N-representability conditions along a potential curve: starting from two C–C π bonds and one C–C σ bond of the molecule CC#CCl with its C1–C2 bond stretched to 1.70 Å

We compare three geometries.
A. The molecule C₃H₃Cl (SMILES CC#CCl, with its heavy atoms numbered from the left), with its C1–C2 bond stretched from 1.45 to 1.70 Å. Its heavy atoms lie along y. Bond lengths in Å: C2–C3 1.20.
B. The molecule C₃H₃Cl, with its C1–C2 bond stretched from 1.45 to 2.40 Å. Its heavy atoms lie along y. Bond lengths in Å: C2–C3 1.20.
C. The molecule C₃H₃Cl, with its C1–C2 bond stretched from 1.45 to 3.45 Å. Its heavy atoms lie along y. Bond lengths in Å: C2–C3 1.20.

We keep 6 electrons in 6 localized RHF/cc-pVDZ orbitals, and freeze the other 32. Filled in the mean field: 1 = σ(C1–C2), 2 = πx(C2–C3), 3 = πz(C2–C3). Empty: 4 = σ*(C1–C2), 5 = πx*(C2–C3), 6 = πz*(C2–C3).

H = Σ h_pq E_pq + ½ Σ (pq|rs)(E_pq E_rs − δ_qr E_ps), where E_pq = a_p†a_q + b_p†b_q, and a and b annihilate up and down electrons. Our bounds are for this finite model, defined by these rounded integrals, with h_pq = h_qp, (pq|rs) = (qp|rs) = (rs|pq) and all others zero. Repulsion integrals under 2 were replaced by their mean field. All energies are in millihartree. H leaves out the nuclear repulsion and the frozen electrons' energy, which change with the geometry, so only the gaps can be compared between geometries. Each integral is given at A/B/C.
h11 = −2694/−2278/−2131, h22 = −2472/−2398/−2341, h33 = −2472/−2398/−2341, h44 = −1913/−1693/−1337, h55 = −2144/−2070/−2024, h66 = −2144/−2070/−2024, h14 = 362/439/477, h25 = −184/−147/−133, h36 = −184/−147/−133
(11|11) = 634/506/472, (11|22) = 355/332/330, (11|33) = 355/332/330, (11|44) = 593/448/325, (11|55) = 392/368/374, (11|66) = 392/368/374, (22|22) = 486/485/483, (22|33) = 446/445/443, (22|44) = 333/264/194, (22|55) = 486/484/482, (22|66) = 451/449/447, (33|33) = 486/485/483, (33|44) = 333/264/194, (33|55) = 451/449/447, (33|66) = 486/484/482, (44|44) = 619/530/498, (44|55) = 368/289/212, (44|66) = 368/289/212, (55|55) = 514/513/513, (55|66) = 474/473/473, (66|66) = 514/513/513
(12|12) = 17/18/20, (13|13) = 17/18/20, (14|14) = 153/141/120, (15|15) = 31/35/41, (16|16) = 31/35/41, (23|23) = 20/20/20, (24|24) = 11/8/5, (25|25) = 134/133/132, (26|26) = 14/14/13, (34|34) = 11/8/5, (35|35) = 14/14/13, (36|36) = 134/133/132, (45|45) = 23/16/10, (46|46) = 23/16/10, (56|56) = 20/20/20
(11|14) = −37/−74/−106, (11|25) = 112/99/99, (11|36) = 112/99/99, (22|14) = −88/−97/−97, (22|25) = −7/−10/−14, (22|36) = −6/−9/−12, (33|14) = −88/−97/−97, (33|25) = −6/−9/−12, (33|36) = −7/−10/−14, (44|14) = 14/46/83, (44|25) = 103/71/43, (44|36) = 103/71/43, (55|14) = −102/−114/−117, (55|25) = 2/2/6, (55|36) = 0/0/5, (66|14) = −102/−114/−117, (66|25) = 0/0/5, (66|36) = 2/2/6
(12|15) = 22/24/27, (12|24) = −13/−11/−9, (12|45) = −18/−16/−13, (13|16) = 22/24/27, (13|34) = −13/−11/−9, (13|46) = −18/−16/−13, (14|25) = −39/−41/−39, (14|36) = −39/−41/−39, (15|24) = −17/−14/−11, (15|45) = −26/−24/−20, (16|34) = −17/−14/−11, (16|46) = −26/−24/−20, (23|56) = 18/18/17, (24|45) = 15/10/6, (25|36) = 107/106/105, (26|35) = 14/14/13, (34|46) = 15/10/6

We want one set of conditions that bounds the energy E of the lowest singlet well at all three geometries. Which are needed where? The variational 2-RDM (two-electron reduced density matrix) lower bound, or bootstrap, is a semidefinite program. Its unknowns are the one- and two-body moments (expectation values), and it minimizes ⟨H⟩ under conditions that the true state meets. The moments that it finds, the minimizer, need not be those of any state. They can be taken real, and averaged over spin rotations and the changes of orbitals' signs that leave H unchanged. We start with the sum rules ⟨N⟩ = 6, ⟨E_pq N⟩ = 6⟨E_pq⟩ and ⟨S²⟩ = 0, and with ⟨O†O⟩ ≥ 0 for every O that removes two electrons (the P condition), adds two (Q) or moves one (G). At each step we try further conditions, going on to larger ones, up to a limit, if none gains much. We shortlist them by their results, and from that list keep the cheapest that lowers the largest gap at least two thirds as much as the best.

For orbital 1, say, α1 = a1†a1, β1 = b1†b1, α1′ = 1 − α1, n1 = E11, m1 = 2 − n1, S1 is its spin, and z1, s1 and d1 project on zero, single and double occupation. Numbers are computed in floating point unless they are called proved. Proved bounds are rounded outwards. Unproved energies and gains can be off by 1 in their last digit, as we round them so that they add up. Working uses the printed numbers, an expectation value given without working uses the unrounded moments, and a 0 may be a small number rounded.

The upper bounds come from trial states. Their main configurations are given as the number of electrons in each orbital, with their weights rounded down.
At A, the lowest singlet eigenvector is at −9239.769, with 222000 93.2%, 211011 1.9%, 202020 1.4%, 220002 1.4%, 022200 1.0%, 112110 0.23%.
At B, the lowest singlet eigenvector is at −8451.145, with 222000 88.5%, 022200 4.0%, 211011 1.8%, 202020 1.4%, 220002 1.4%, 122100 0.77%.
At C, the lowest singlet eigenvector is at −8011.278, with 222000 75.2%, 022200 8.4%, 122100 8.4%, 211011 1.5%, 202020 1.2%, 220002 1.2%.

Step 1. P, Q and G leave gaps of 6.648, 9.375 and 12.213.

We look at A. We show a few of the moments, rounded, in units of 10⁻⁴. We mostly pick ones that differ a lot from the trial state's, or that a test below depends on.
moment | meaning | trial state | minimizer
z1 | σ(C1–C2) empty | 120 | 162
m1m2 | holes in σ(C1–C2) times holes in πx(C2–C3) | 42 | 170
m1m3 | holes in σ(C1–C2) times holes in πz(C2–C3) | 42 | 170
m1n5 | holes in σ(C1–C2) times electrons in πx*(C2–C3) | 52 | 173
E41² | a pair from σ(C1–C2) to σ*(C1–C2) | −2130 | −2360
E12E54 | electrons from πx(C2–C3) to σ(C1–C2) and from σ*(C1–C2) to πx*(C2–C3) | 284 | 380
E52E63 | electrons from πx(C2–C3) to πx*(C2–C3) and from πz(C2–C3) to πz*(C2–C3) | −2654 | −2989
Against the trial state, the minimizer changes the terms of H that move no electrons by +8.97. Among the others, it saves most on moving two electrons from πx(C2–C3) and πz(C2–C3) to πx*(C2–C3) and πz*(C2–C3) (−6.86), then a pair from σ(C1–C2) to σ*(C1–C2) (−3.53).
With K = n4 + n5 + n6 electrons excited, ⟨K(K − 1)⟩/⟨K⟩ would be 1 for double excitations alone. It is 1.12 in the trial state and 1.46 in the minimizer, whose excitations come in larger bunches.

To find the numbered tests, we scan thousands of simple inequalities at the minimizer, and pick a few that it breaks, favouring short ones with a large estimated gain. For contrast, we sometimes add one that it meets.

Erdahl's T2 condition is ⟨O†O + OO†⟩ ≥ 0 for any sum O of products of a creator followed by two annihilators. The three-body terms cancel.
(1) This tests the amplitude for moving two electrons from πx(C2–C3) and σ*(C1–C2) to σ(C1–C2) and πx*(C2–C3) with the T2 operators u = b1†a1a4, v = b2†a1a5 and w = b3†a1a6, writing (u,v) for ⟨u†v + vu†⟩.
(u,u) = ⟨α1β1′α4 + α1′β1α4′⟩ = ⟨½ m1 − z1 + ⅔ S1·S4⟩ = ½(331) − 162 + ⅔(−2) ≈ 2.2
(v,v) = ⟨α1β2′α5 + α1′β2α5′⟩ = ⟨½ m1 − ¼ m1m2 − ¼ m1n5 + ¼ m2n5 + ⅓ S1·S2 + ⅓ S1·S5 + ⅓ S2·S5⟩ = ½(331) − ¼(170) − ¼(173) + ¼(985) + ⅓(−13) + ⅓(12) + ⅓(−147) ≈ 277
(w,w) = ⟨α1β3′α6 + α1′β3α6′⟩ = ⟨½ m1 − ¼ m1m3 − ¼ m1n6 + ¼ m3n6 + ⅓ S1·S3 + ⅓ S1·S6 + ⅓ S3·S6⟩ = ½(331) − ¼(170) − ¼(173) + ¼(985) + ⅓(−13) + ⅓(12) + ⅓(−147) ≈ 277
(u,v) = ⟨−a5†b1†b2a4⟩ = ⟨−⅓ E12E54 − ⅙ E52E14⟩ = −⅓(380) − ⅙(−239) ≈ −87
(u,w) = ⟨−a6†b1†b3a4⟩ = ⟨−⅓ E13E64 − ⅙ E63E14⟩ = −⅓(380) − ⅙(−239) ≈ −87
(v,w) = ⟨−a6†b2†b3a5⟩ = ⟨−⅓ E23E65 − ⅙ E63E25⟩ = −⅓(−641) − ⅙(778) = 84
For O = 6u + v + w, (O,O) = 36(2.2) + 277 + 277 + 12(−87) + 12(−87) + 2(84) ≈ −1287, which is impossible. The trial state gives 76.

We look at B.
moment | meaning | trial state | minimizer
z1 | σ(C1–C2) empty | 445 | 538
m1m2 | holes in σ(C1–C2) times holes in πx(C2–C3) | 134 | 407
m1m3 | holes in σ(C1–C2) times holes in πz(C2–C3) | 134 | 407
E13E64 | electrons from πz(C2–C3) to σ(C1–C2) and from σ*(C1–C2) to πz*(C2–C3) | 594 | 759
E52E63 | electrons from πx(C2–C3) to πx*(C2–C3) and from πz(C2–C3) to πz*(C2–C3) | −2622 | −3077
Against the trial state, the minimizer changes the terms of H that move no electrons by +13.31. Among the others, it saves most on moving two electrons from πx(C2–C3) and πz(C2–C3) to πx*(C2–C3) and πz*(C2–C3) (−9.10), then a pair from σ(C1–C2) to σ*(C1–C2) (−3.45).
⟨K(K − 1)⟩/⟨K⟩ is 1.59, against 1.13 in the trial state.

(2) This tests the amplitude for moving two electrons from πz(C2–C3) and σ*(C1–C2) to σ(C1–C2) and πz*(C2–C3) with the T2 operators u = b1†a1a4, v = b2†a2a4 and w = b3†a1a6.
(u,u) = ⟨α1β1′α4 + α1′β1α4′⟩ = ⟨½ m1 − z1 + ⅔ S1·S4⟩ = ½(1195) − 538 + ⅔(−78) = 7.5
(v,v) = ⟨α2β2′α4 + α2′β2α4′⟩ = ⟨½ m2 − z2 + ⅔ S2·S4⟩ = ½(717) − 203 + ⅔(15) = 165.5
(w,w) = ⟨α1β3′α6 + α1′β3α6′⟩ = ⟨½ m1 − ¼ m1m3 − ¼ m1n6 + ¼ m3n6 + ⅓ S1·S3 + ⅓ S1·S6 + ⅓ S3·S6⟩ = ½(1195) − ¼(407) − ¼(410) + ¼(1129) + ⅓(−38) + ⅓(32) + ⅓(−149) ≈ 624
(u,v) = ⟨−a1†b2†b1a2⟩ = ⟨⅔ S1·S2⟩ = ⅔(−38) ≈ −25.3
(u,w) = ⟨−a6†b1†b3a4⟩ = ⟨−⅓ E13E64 − ⅙ E63E14⟩ = −⅓(759) − ⅙(−395) ≈ −187
(v,w) = 0
For O = 5u + v + w, (O,O) = 25(7.5) + 165.5 + 624 + 10(−25.3) + 10(−187) + 2(0) = −1146, which is impossible. The trial state gives 641. Mixing in 1146/1787 ≈ 64% of the trial state would repair it, so alone it can close at most that much of the gap.

We look at C. The unit is now 10⁻³.
moment | meaning | trial state | minimizer
m1n4 | holes in σ(C1–C2) times electrons in σ*(C1–C2) | 478 | 498
m1n5 | holes in σ(C1–C2) times electrons in πx*(C2–C3) | 32 | 73
m2n4 | holes in πx(C2–C3) times electrons in σ*(C1–C2) | 31 | 77
m3n4 | holes in πz(C2–C3) times electrons in σ*(C1–C2) | 31 | 77
E52E63 | electrons from πx(C2–C3) to πx*(C2–C3) and from πz(C2–C3) to πz*(C2–C3) | −258 | −303
Against the trial state, the minimizer changes the terms of H that move no electrons by +13.80. Among the others, it saves most on moving two electrons from πx(C2–C3) and πz(C2–C3) to πx*(C2–C3) and πz*(C2–C3) (−9.48), then a pair from πx(C2–C3) to πx*(C2–C3) (−4.27), then a pair from πz(C2–C3) to πz*(C2–C3) (−4.27).
⟨K(K − 1)⟩/⟨K⟩ is 1.40, against 0.99 in the trial state.

(3) An odd number of electrons in σ(C1–C2), σ*(C1–C2) and πx*(C2–C3) leaves a net spin. With Y = m1 − n4 − n5 + 1 and T = S1 + S4 + S5, Y + 2Tz is odd, so its square is at least 1, and averaging over rotations gives 3Y² + 4T² ≥ 3.
⟨Y²⟩ = ⟨1 + 3 m1 − n4 − n5 + 2 z1 + 2 d4 + 2 d5 − 2 m1n4 − 2 m1n5 + 2 n4n5⟩ = 1000 + 3(296) − 321 − 79 + 2(100) + 2(97) + 2(27) − 2(498) − 2(73) + 2(68) = 930
⟨T²⟩ = ⟨¾ s1 + ¾ s4 + ¾ s5 + 2 S1·S4 + 2 S1·S5 + 2 S4·S5⟩ = ¾(96) + ¾(128) + ¾(25) + 2(−69) + 2(6) + 2(−13) ≈ 35
⟨3Y² + 4T² − 3⟩ = 3(930) + 4(35) − 3000 = −70, which is impossible. The trial state gives 79. So alone it can close at most 70/149 ≈ 47% of the gap.

(4) X = n4 − m1, the electrons in σ(C1–C2) and σ*(C1–C2) less 2, takes integer values, so X² ≥ X.
⟨X⟩ = ⟨n4 − m1⟩ = 321 − 296 = 25
⟨X²⟩ = ⟨m1 + n4 + 2 z1 + 2 d4 − 2 m1n4⟩ = 296 + 321 + 2(100) + 2(97) − 2(498) = 15
⟨½X(X − 1)⟩ = ½(15) − ½(25) = −5, which is impossible. The trial state gives 2.5. So alone it can close at most 5/7.5 ≈ 67% of the gap.

T1 is like T2, but for products of three annihilators. Braces limit O to some orbitals. Three sets in braces give the orbitals for each of O's three factors. Doublet or quartet limits O to that spin. We can ask that a few orbitals have a positive reduced density matrix, with only the electron numbers and spins that the other orbitals can complete. Its higher moments are new unknowns, shared with any other condition on those orbitals.
A condition's cost is its number of Lagrange multipliers: one for an equation or inequality, and r(r + 1)/2 for each spin block with r rows, which makes 2034 for P, Q and G. Its gain is the rise in the bound when we add it and solve again.
To search for good orbitals for a type of condition, we estimate the gains of many choices at one geometry, solve with up to three of the most promising, and list the best at that geometry. Other candidates may just take the orbitals of a numbered test. In all we solve with 22 conditions, and list 11.
condition | cost | gain at A | gain at B | gain at C | largest gap
(1) alone | 1 | 2.007 | 1.739 | 0.974 | 11.239
(2) alone | 1 | 0.719 | 0.670 | 0.384 | 11.829
(3) alone | 1 | 0.026 | 0.067 | 0.165 | 12.048
(4) alone | 1 | 0.000 | 0.022 | 0.206 | 12.007
(2) with any coefficients | 6 | 0.772 | 0.755 | 0.390 | 11.823
(4) for every choice of orbitals | 15 | 0.000 | 0.022 | 0.206 | 12.007
doublet T1 on {4}{1,4}{1,3,6} | 36 | 0.797 | 1.222 | 1.995 | 10.218
doublet T2 on {2,5}†{1,4}{1,4} | 36 | 1.030 | 1.420 | 1.018 | 11.195
T1 on {1,4,6} | 37 | 0.301 | 0.692 | 1.329 | 10.884
T2 on {2,3,5,6}†{4}{1,4} | 88 | 1.670 | 1.845 | 2.404 | 9.809
density matrix of {1,4,5} | 105 | 0.478 | 1.133 | 1.789 | 10.424
We keep doublet T1 on {4}{1,4}{1,3,6}, and the gaps become 5.851, 8.153 and 10.218.

Step 2. The largest gap is at C. The unit is now 10⁻⁴.
moment | meaning | trial state | minimizer
m1m2 | holes in σ(C1–C2) times holes in πx(C2–C3) | 307 | 812
m1n6 | holes in σ(C1–C2) times electrons in πz*(C2–C3) | 323 | 553
m2n4 | holes in πx(C2–C3) times electrons in σ*(C1–C2) | 306 | 909
m3n6 | holes in πz(C2–C3) times electrons in πz*(C2–C3) | 1004 | 1262
E52E63 | electrons from πx(C2–C3) to πx*(C2–C3) and from πz(C2–C3) to πz*(C2–C3) | −2575 | −3004
⟨K(K − 1)⟩/⟨K⟩ is 1.31, against 0.99 in the trial state.

(5) An odd number of electrons in σ(C1–C2), πz(C2–C3) and πz*(C2–C3) leaves a net spin. With Y = m1 + m3 − n6 − 1 and T = S1 + S3 + S6, Y + 2Tz is odd, so 3Y² + 4T² ≥ 3.
⟨Y²⟩ = ⟨1 − m1 − m3 + 3 n6 + 2 z1 + 2 z3 + 2 d6 + 2 m1m3 − 2 m1n6 − 2 m3n6⟩ = 10000 − 3010 − 825 + 3(767) + 2(993) + 2(238) + 2(238) + 2(393) − 2(553) − 2(1262) = 8560
⟨T²⟩ = ⟨¾ s1 + ¾ s3 + ¾ s6 + 2 S1·S3 + 2 S1·S6 + 2 S3·S6⟩ = ¾(1024) + ¾(349) + ¾(290) + 2(−102) + 2(24) + 2(−138) ≈ 815
⟨3Y² + 4T² − 3⟩ = 3(8560) + 4(815) − 30000 = −1060, which is impossible. The trial state gives 249.

(6) This tests the amplitude for moving an electron from σ(C1–C2) to σ*(C1–C2) with the T1 operators u = a1a4b5, v = a1a2b4 and w = a2a4b4.
(u,u) = ⟨α1α4β5 + α1′α4′β5′⟩ = ⟨½ m1 − ¼ m1n4 − ¼ m1n5 + ¼ n4n5 + ⅓ S1·S4 − ⅓ S1·S5 − ⅓ S4·S5⟩ = 41
(v,v) = ⟨α1α2β4 + α1′α2′β4′⟩ = ⟨½ n4 + ¼ m1m2 − ¼ m1n4 − ¼ m2n4 + ⅓ S1·S2 − ⅓ S1·S4 − ⅓ S2·S4⟩ = 516
(w,w) = ⟨α2α4β4 + α2′α4′β4′⟩ = ⟨½ m2 + d4 − ½ m2n4⟩ = 944
(u,v) = ⟨a4†b5†b4a2⟩ = ⟨⅙ E52n4 + ⅓ E42E54⟩ = 126
(u,w) = ⟨a1†b5†b4a2⟩ = ⟨⅓ E12E54 + ⅙ E52E14⟩ = 281
(v,w) = ⟨a4†a1α2′ − a4†a1β4⟩ = ⟨−½ E41n4 + ⅙ E41m2 + ⅙ E42E21⟩ = 716
For O = 2u + v − w, (O,O) = 4(41) + 516 + 944 + 4(126) − 4(281) − 2(716) = −428, which is impossible. The trial state gives 177. So alone it can close at most 428/605 ≈ 71% of the gap.

T2′ extends T2 by letting each of its two squares add its own single annihilators, on any of the same orbitals, to O.
We solve with 24 conditions, and list 12. From a long list like this one we also drop some at random, but never the best of all at that geometry.
condition | cost | gain at A | gain at B | gain at C | largest gap
(6) alone | 1 | 0.077 | 0.480 | 0.680 | 9.538
(6) with any coefficients | 6 | 0.338 | 0.598 | 1.008 | 9.210
doublet T1 on {1,4}{1,4}{2,5} | 36 | 1.241 | 1.764 | 1.940 | 8.278
T2 on {2,5}†{1,4}{1,4} | 39 | 0.588 | 1.005 | 1.132 | 9.086
quartet T2 on {4,5}†{1,2,5}{2,4,5} | 78 | 0.348 | 0.579 | 1.006 | 9.212
T2′ on {2,6} | 81 | 0.022 | 0.037 | 0.006 | 10.212
density matrix of {1,3,6} | 105 | 0.138 | 0.459 | 1.071 | 9.147
density matrix of {1,2,5} | 105 | 0.190 | 0.567 | 1.446 | 8.772
T2 on {1,2}†{1}{1,2,4,5} | 126 | 0.643 | 0.309 | 0.001 | 10.217
doublet T1 on {2,5}{1,4,5}{2,4,5} | 136 | 1.369 | 2.119 | 2.692 | 7.526
T1 on {1,2,4,5} | 220 | 1.867 | 2.648 | 3.355 | 6.863
T2′ on {2,5}†{4,5}{1,4,5} | 321 | 0.436 | 0.695 | 1.051 | 9.167
We keep doublet T1 on {2,5}{1,4,5}{2,4,5}, and the gaps become 4.482, 6.034 and 7.526.

Step 3. The largest gap is at C.
moment | meaning | trial state | minimizer
m2 | holes in πx(C2–C3) | 668 | 817
m1n6 | holes in σ(C1–C2) times electrons in πz*(C2–C3) | 323 | 590
m3n6 | holes in πz(C2–C3) times electrons in πz*(C2–C3) | 1004 | 1246
n4n6 | electrons in σ*(C1–C2) times electrons in πz*(C2–C3) | 306 | 546
E52E63 | electrons from πx(C2–C3) to πx*(C2–C3) and from πz(C2–C3) to πz*(C2–C3) | −2575 | −2876

(7) Let T = S3 + S4 + S6, the spin of πz(C2–C3), σ*(C1–C2) and πz*(C2–C3), and X = s4 − s3 − s6. If just 4 is singly occupied, X = 1 and a spin is left over, so T² ≥ ¾. Otherwise X ≤ 0. So T² ≥ ¾X.
⟨T² − ¾X⟩ = ⟨(3/2) s3 + (3/2) s6 + 2 S3·S4 + 2 S3·S6 + 2 S4·S6⟩ = (3/2)(272) + (3/2)(237) + 2(21) + 2(−128) + 2(−116) = 317.5, so it holds. The trial state gives 534.

(8) This tests the amplitude for moving an electron from σ(C1–C2) to σ*(C1–C2) with the T2 operators u = b4†a3a6, v = b1†a3a6 and w = b4†a2a5.
(u,u) = ⟨α3β4′α6 + α3′β4α6′⟩ = ⟨½ n6 + ¼ m3n4 − ¼ m3n6 − ¼ n4n6 + ⅓ S3·S4 + ⅓ S3·S6 + ⅓ S4·S6⟩ = −23, which is already impossible
(v,v) = ⟨β1′α3α6 + β1α3′α6′⟩ = ⟨½ m3 − ¼ m1m3 + ¼ m1n6 − ¼ m3n6 + ⅓ S1·S3 + ⅓ S1·S6 + ⅓ S3·S6⟩ = 40
(w,w) = ⟨α2β4′α5 + α2′β4α5′⟩ = ⟨½ n5 + ¼ m2n4 − ¼ m2n5 − ¼ n4n5 + ⅓ S2·S4 + ⅓ S2·S5 + ⅓ S4·S5⟩ = 29
(u,v) = ⟨b4†b1α3′ − b4†b1α6⟩ = ⟨⅓ E41m3 − ⅓ E41n6 − ⅙ E43E31 − ⅙ E61E46⟩ = −26
(u,w) = ⟨a3†a6†a5a2⟩ = ⟨⅙ E32E65 − ⅙ E62E35⟩ = −22
(v,w) = 0
For O = 2u + v + w, (O,O) = 4(−23) + 40 + 29 + 4(−26) + 4(−22) + 2(0) = −215, which is impossible. The trial state gives 53.

(9) This tests the amplitude for moving two electrons from πx(C2–C3) and πx*(C2–C3) to πz(C2–C3) and πz*(C2–C3) with the T1 operators u = a1a2a5 and v = a1a3a6.
(u,u) = ⟨α1α2α5 + α1′α2′α5′⟩ = ⟨½ n5 + ¼ m1m2 − ¼ m1n5 − ¼ m2n5 + ⅓ S1·S2 + ⅓ S1·S5 + ⅓ S2·S5⟩ = ½(779) + ¼(411) − ¼(378) − ¼(1194) + ⅓(−131) + ⅓(6) + ⅓(−135) ≈ 12.6
(v,v) = ⟨α1α3α6 + α1′α3′α6′⟩ = ⟨½ n6 + ¼ m1m3 − ¼ m1n6 − ¼ m3n6 + ⅓ S1·S3 + ⅓ S1·S6 + ⅓ S3·S6⟩ = ½(748) + ¼(502) − ¼(590) − ¼(1246) + ⅓(−76) + ⅓(29) + ⅓(−128) ≈ −17.8, which is already impossible
(u,v) = ⟨a3†a6†a5a2⟩ = ⟨⅙ E32E65 − ⅙ E62E35⟩ = ⅙(−178) − ⅙(−46) = −22
For O = u + v, (O,O) = 12.6 + (−17.8) + 2(−22) ≈ −49, which is impossible. The trial state gives 3.6.

We solve with 11 conditions, and list 7.
condition | cost | gain at A | gain at B | gain at C | largest gap
(9) with any coefficients | 3 | 0.051 | 0.259 | 0.543 | 6.983
(8) with any coefficients | 6 | 0.071 | 0.385 | 0.931 | 6.595
T1 on {1}{2,3}{5,6} | 46 | 0.051 | 0.259 | 0.543 | 6.983
doublet T1 on {1,3,4}{3,4,6}{3,4,6} | 153 | 0.757 | 1.547 | 2.286 | 5.240
T2 on {3,6}†{1,4}{3,6} | 172 | 0.300 | 0.934 | 1.510 | 6.016
T1 on {1,3,4,6} | 220 | 0.972 | 1.731 | 2.696 | 4.830
quartet T2 on {1,3,4,6} | 300 | 0.586 | 0.821 | 1.519 | 6.007
We keep doublet T1 on {1,3,4}{3,4,6}{3,4,6}, and the gaps become 3.725, 4.487 and 5.240.

Step 4. The largest gap is at C.
moment | meaning | trial state | minimizer
d5 | πx*(C2–C3) doubly occupied | 176 | 239
m2 | holes in πx(C2–C3) | 668 | 760
E51² | a pair from σ(C1–C2) to πx*(C2–C3) | −352 | −1101
E32E65 | electrons from πx(C2–C3) to πz(C2–C3) and from πx*(C2–C3) to πz*(C2–C3) | −64 | −237
E52E63 | electrons from πx(C2–C3) to πx*(C2–C3) and from πz(C2–C3) to πz*(C2–C3) | −2575 | −2823

(10) This tests the amplitude for moving two electrons from πx(C2–C3) and πx*(C2–C3) to πz(C2–C3) and πz*(C2–C3) with the T2 operators u = b4†a2a5, v = b4†a3a6 and w = b4†a1a4.
(u,u) = ⟨α2β4′α5 + α2′β4α5′⟩ = ⟨½ n5 + ¼ m2n4 − ¼ m2n5 − ¼ n4n5 + ⅓ S2·S4 + ⅓ S2·S5 + ⅓ S4·S5⟩ = 17
(v,v) = ⟨α3β4′α6 + α3′β4α6′⟩ = ⟨½ n6 + ¼ m3n4 − ¼ m3n6 − ¼ n4n6 + ⅓ S3·S4 + ⅓ S3·S6 + ⅓ S4·S6⟩ = 11
(w,w) = ⟨α1α4β4′ + α1′α4′β4⟩ = ⟨½ n4 − d4 + ⅔ S1·S4⟩ = 143
(u,v) = ⟨a3†a6†a5a2⟩ = ⟨⅙ E32E65 − ⅙ E62E35⟩ = −33
(u,w) = ⟨a2†a5†a4a1⟩ = ⟨⅙ E21E54 − ⅙ E51E24⟩ = 29
(v,w) = ⟨a3†a6†a4a1⟩ = ⟨⅙ E31E64 − ⅙ E61E34⟩ = 18
For O = 3u + 3v − w, (O,O) = 9(17) + 9(11) + 143 + 18(−33) − 6(29) − 6(18) = −481, which is impossible. The trial state gives 76.

(11) This tests the amplitude for moving a pair from σ(C1–C2) to πx*(C2–C3) with the T1 operators u = a1b1a4, v = a1a4b4 and w = a4a5b5.
(u,u) = ⟨α1β1α4 + α1′β1′α4′⟩ = ⟨½ n4 + z1 − ½ m1n4⟩ = 21
(v,v) = ⟨α1α4β4 + α1′α4′β4′⟩ = ⟨½ m1 + d4 − ½ m1n4⟩ = 8
(w,w) = ⟨α4α5β5 + α4′α5′β5′⟩ = ⟨1 − ½ n4 − n5 + d5 + ½ n4n5⟩ = 8130
(u,v) = ⟨b4†b1α1′ − b4†b1α4⟩ = ⟨−½ E41n4 + ½ E41m1⟩ = 13
(u,w) = ⟨a5†b5†b1a1⟩ = ⟨½ E51²⟩ = −551
(v,w) = ⟨−a5†b5†b4a1⟩ = ⟨−½ E51E54⟩ = 116
For O = 16u − 10v + w, (O,O) = 256(21) + 100(8) + 8130 − 320(13) + 32(−551) − 20(116) = −9806, which is impossible. The trial state gives 4617.

We solve with 38 conditions, and list 12.
condition | cost | gain at A | gain at B | gain at C | largest gap
(10) alone | 1 | 0.016 | 0.091 | 0.525 | 4.715
(11) with any coefficients | 6 | 0.056 | 0.189 | 0.333 | 4.907
density matrix of {1,4} | 15 | 0.000 | 0.021 | 0.001 | 5.239
quartet T2 on {1,2,4,6}†{1,4,5}{3,4,5} | 300 | 0.143 | 0.010 | 0.000 | 5.240
quartet T2 on {1,4,5,6}†{1,3,4}{2,3,4} | 300 | 0.315 | 0.110 | 0.000 | 5.240
doublet T2 on {2,5,6}†{3,5}{3,5,6} | 300 | 0.027 | 0.030 | 0.300 | 4.940
density matrices of {1,2,4}, {1,4,5} and {3,5,6} | 315 | 0.265 | 0.425 | 0.890 | 4.350
density matrix of {1,4,5,6} | 860 | 0.572 | 0.751 | 1.646 | 3.736
T1 on {1,2,4,5,6} | 875 | 0.696 | 0.748 | 1.253 | 3.987
density matrices of {1,4,5,6} and {2,3,5,6} | 1720 | 1.370 | 1.409 | 2.325 | 3.078
all of T1 | 2695 | 1.736 | 1.959 | 2.443 | 2.797
T2′ on {1,2,3,4,5,6}†{5,6}{2,3,5,6} | 4035 | 0.340 | 0.438 | 0.759 | 4.481
We keep the density matrices of {1,4,5,6} and {2,3,5,6}, and the gaps become 2.355, 3.078 and 2.915.

Step 5. The largest gap is at B.
moment | meaning | trial state | minimizer
S1·S6 | spin correlation of σ(C1–C2) and πz*(C2–C3) | 0 | 17
S2·S4 | spin correlation of πx(C2–C3) and σ*(C1–C2) | 0 | 18
E12E54 | electrons from πx(C2–C3) to σ(C1–C2) and from σ*(C1–C2) to πx*(C2–C3) | 594 | 663
E13E64 | electrons from πz(C2–C3) to σ(C1–C2) and from σ*(C1–C2) to πz*(C2–C3) | 594 | 662
E52E63 | electrons from πx(C2–C3) to πx*(C2–C3) and from πz(C2–C3) to πz*(C2–C3) | −2622 | −2798

(12) This tests the amplitude for moving two electrons from πx(C2–C3) and σ*(C1–C2) to σ(C1–C2) and πx*(C2–C3) with the T2 operators u = b4†a1a4, v = b5†a2a4 and w = b6†a3a4.
(u,u) = ⟨α1α4β4′ + α1′α4′β4⟩ = ⟨½ n4 − d4 + ⅔ S1·S4⟩ = 50
(v,v) = ⟨α2α4β5′ + α2′α4′β5⟩ = ⟨½ n4 − ¼ m2n4 + ¼ m2n5 − ¼ n4n5 + ⅓ S2·S4 + ⅓ S2·S5 + ⅓ S4·S5⟩ = 658
(w,w) = ⟨α3α4β6′ + α3′α4′β6⟩ = ⟨½ n4 − ¼ m3n4 + ¼ m3n6 − ¼ n4n6 + ⅓ S3·S4 + ⅓ S3·S6 + ⅓ S4·S6⟩ = 657
(u,v) = ⟨−a1†b5†b4a2⟩ = ⟨−⅓ E12E54 − ⅙ E52E14⟩ = −148
(u,w) = ⟨−a1†b6†b4a3⟩ = ⟨−⅓ E13E64 − ⅙ E63E14⟩ = −147
(v,w) = ⟨−a2†b6†b5a3⟩ = ⟨−⅓ E23E65 − ⅙ E63E25⟩ = 105
For O = 5u + v + w, (O,O) = 25(50) + 658 + 657 + 10(−148) + 10(−147) + 2(105) = −175, which is impossible. The trial state gives 231. So alone it can close at most 175/406 ≈ 43% of the gap.

We solve with 16 conditions, and list 10.
condition | cost | gain at A | gain at B | gain at C | largest gap
(12) alone | 1 | 0.396 | 0.113 | 0.000 | 2.965
density matrices of {1,2,3}, {1,2,4}, {1,2,5} and {1,2,6} | 420 | 0.065 | 0.032 | 0.003 | 3.046
T1 on {1,2,4,5,6} | 875 | 0.200 | 0.128 | 0.060 | 2.950
doublet T2 on {1,3,4,6}†{1,4}{1,3,4,6} | 1176 | 0.160 | 0.125 | 0.019 | 2.953
doublet T1 on {1,2,3}{1,5,6}{2,3,4,5,6} | 1431 | 0.674 | 0.708 | 0.395 | 2.520
T2 on {4,5,6}†{2,3}{1,4,5,6} | 1476 | 0.309 | 0.260 | 0.005 | 2.910
doublet T1 | 2485 | 0.779 | 0.998 | 0.727 | 2.188
all of T1 | 2695 | 0.779 | 0.998 | 0.727 | 2.188
T2 on {4,5,6}†{1,2,3}{2,3,4,5,6} | 3747 | 0.559 | 0.582 | 0.107 | 2.808
T2 on {1,2,3,4}†{1,4,5,6}{1,2,3,5,6} | 9346 | 0.766 | 0.851 | 0.195 | 2.720
We keep doublet T1, and the gaps become 1.576, 2.080 and 2.188.

In one more step we find no promising test that differs much from the earlier ones. We solve with 5 conditions, but the one that we would keep lowers the largest gap by only 4%. We stop without it.

The non-parallelity error, the largest gap less the smallest, has gone from 5.565 to 0.612. For comparison, P, Q and G would leave 1.989, 2.528 and 2.797 with all of T1 at a cost of 2695, or 0.547, 0.682 and 0.808 with all of T2′ at a cost of 30201.

For the conditions that we kept, the Lagrange multipliers write H as a constant plus terms with nonnegative expectation values (a sum-of-squares certificate, too long to print). Rounding them and the trial states, checking in exact arithmetic and rounding the result outwards proves −9241.345 ≤ E(A) ≤ −9239.769, −8453.227 ≤ E(B) ≤ −8451.145 and −8013.467 ≤ E(C) ≤ −8011.278.
Evaluating the certificate in the trial state shows where the remaining gap at C is, rounded so as to add up: 0.009 in P, 0.013 in Q, 1.087 in G, 0.919 in the density matrices of {1,4,5,6} and {2,3,5,6} and 0.160 in doublet T1. The other conditions have under 0.001 each.